Ground-state phase diagram of the hard-core lattice gas on the Lieb lattice

The infinite Lieb lattice consists of the integer points (x, y) with no odd coordinate (type A) or one (type B), with metric R² = x² + y². Each site has an occupation n = 0 or 1, and H = Σ V nᵢnⱼ − Σ μ nᵢ, counting each pair once, with couplings labelled by symmetry class. No two particles may form a pair of class 1.

class | R² | example | pairs per site
1 | 1 | (0,0) to (1,0), A–B | 4/3
2 | 2 | (1,0) to (0,1), B–B | 4/3
3 | 4 | (0,0) to (2,0), A–A | 2/3

Bound the ground-state energy per site, E₀, for all real V₂, V₃, μ_A and μ_B.

With spatial averages θ = ⟨n⟩ and P = ⟨nᵢnⱼ⟩, the energy per site is E = −(1/3)μ_A θ_A − (2/3)μ_B θ_B + (4/3)V₂P₂ + (2/3)V₃P₃. An inequality that holds in every state of a small cluster can be averaged over all the cluster's symmetry images. That makes it a linear constraint on these moments in any configuration, periodic or not. Below, a, b, c, … are the values on a cluster's sites, in order, and brackets give the classes of their pairs.

On the pair a (1,0), b (0,1) [types BB; in class 2], L₁ = ⟨b(1−a)⟩ = θ_B − P₂ ≥ 0.
On (0,0), (2,0) [types AA; in class 3], L₂ = ⟨b(1−a)⟩ = θ_A − P₃ ≥ 0.
On the straight row a (0,0), b (1,0), c (2,0) [types ABA; ab, bc excluded; ac in class 3], the integer N = a+b+c has ⟨N⟩ = 2θ_A + θ_B and ⟨N²⟩ = 2θ_A + θ_B + 2P₃, so (N−1)(N−2) ≥ 0 gives L₃ = 1 − 2θ_A − θ_B + P₃ ≥ 0.
On (0,0), (1,0), (0,1) [types ABB; ab, ac excluded; bc in 2], (a+b+c−1)(a+b+c−2) ≥ 0 gives L₄ = 1 − θ_A − 2θ_B + P₂ ≥ 0.
On a (0,0), b (1,0), c (2,0), d (0,1), e (2,1), f (1,2) [types ABABBB; ab, ad, bc, ce excluded; bd, be in 2; ac in 3; bf, de in a further class 3″, with R² = 4; ae, af, cd, cf in a further class 4, with R² = 5], L₅ = ⟨bde + ac(1−f) + f(1−a)(1−b)(1−c) + (1−a)(1−b)(1−c)(1−d)(1−e)⟩ = 1 − 2θ_A − 2θ_B + 2P₂ + 2P₃ ≥ 0.

These, with the obvious P₂ ≥ 0 and P₃ ≥ 0, enclose a polytope with 7 vertices. As E is linear, its least value at a vertex bounds E₀ from below.

vertex | k with Lₖ = 0 | θ_A | θ_B | P₂ | P₃ | E
I | 1, 2, 3, 4 | 1 | 0 | 0 | 1 | (2V₃ − μ_A)/3
II | 1, 2, 3, 4 | 0 | 1 | 1 | 0 | (4V₂ − 2μ_B)/3
III | 2, 4, 5 | 0 | 1/2 | 0 | 0 | −μ_B/3
IV | 1, 2 | 0 | 0 | 0 | 0 | 0
V | 3, 4, 5 | 1/2 | 1/4 | 0 | 1/4 | (V₃ − μ_A − μ_B)/6
VI | 1, 3, 5 | 1/2 | 0 | 0 | 0 | −μ_A/6
VII | 3, 4, 5 | 1/4 | 1/2 | 1/4 | 0 | (4V₂ − μ_A − 4μ_B)/12

Periodic structures realize these:
I: particles on type A and vacancies on type B.
II: vacancies on type A and particles on type B.
III: particles only where y ≡ 1 mod 2 (3-site cell).
IV: the empty lattice.
V: particles only where 2x + y ≡ 0 mod 4 (6-site cell).
VI: particles only where x + y ≡ 0 mod 4 (6-site √2×√2 cell).
VII: particles only at (0,0), (2,1), (1,2), (3,2), (2,3), with periods (4,0), (0,4) (12-site 2×2 cell).

As all 7 are realized, the bound is always exact. A realized vertex is a ground state wherever no adjacent vertex (in brackets) is lower, for example:
V: 3V₃ + μ_B ≥ μ_A (I), μ_A ≥ V₃ + μ_B (III), μ_B ≥ V₃ (VI), 4V₂ + μ_A ≥ 2V₃ + 2μ_B (VII).
VI: 4V₃ ≥ μ_A (I), 8V₂ + μ_A ≥ 4μ_B (II), μ_A ≥ 2μ_B (III), μ_A ≥ 0 (IV), V₃ ≥ μ_B (V), 4V₂ + μ_A ≥ 4μ_B (VII).
VII: 12V₂ + μ_A ≥ 4μ_B (II), μ_A ≥ 4V₂ (III), 2V₃ + 2μ_B ≥ 4V₂ + μ_A (V), 4μ_B ≥ 4V₂ + μ_A (VI).

The last table starts from the box in which each moment has its own range, and admits the Lₖ by cluster size. It counts the region's vertices and those that a structure realizes. The searches whose results were kept took 0.1 s, with candidate clusters and inequalities already listed.

inequalities | vertices | realized | relative volume
none | 16 | 3 | 73.1
up to 2 sites | 9 | 3 | 18.3
up to 3 sites | 6 | 5 | 1.02
up to 6 sites | 7 | 7 | 1.00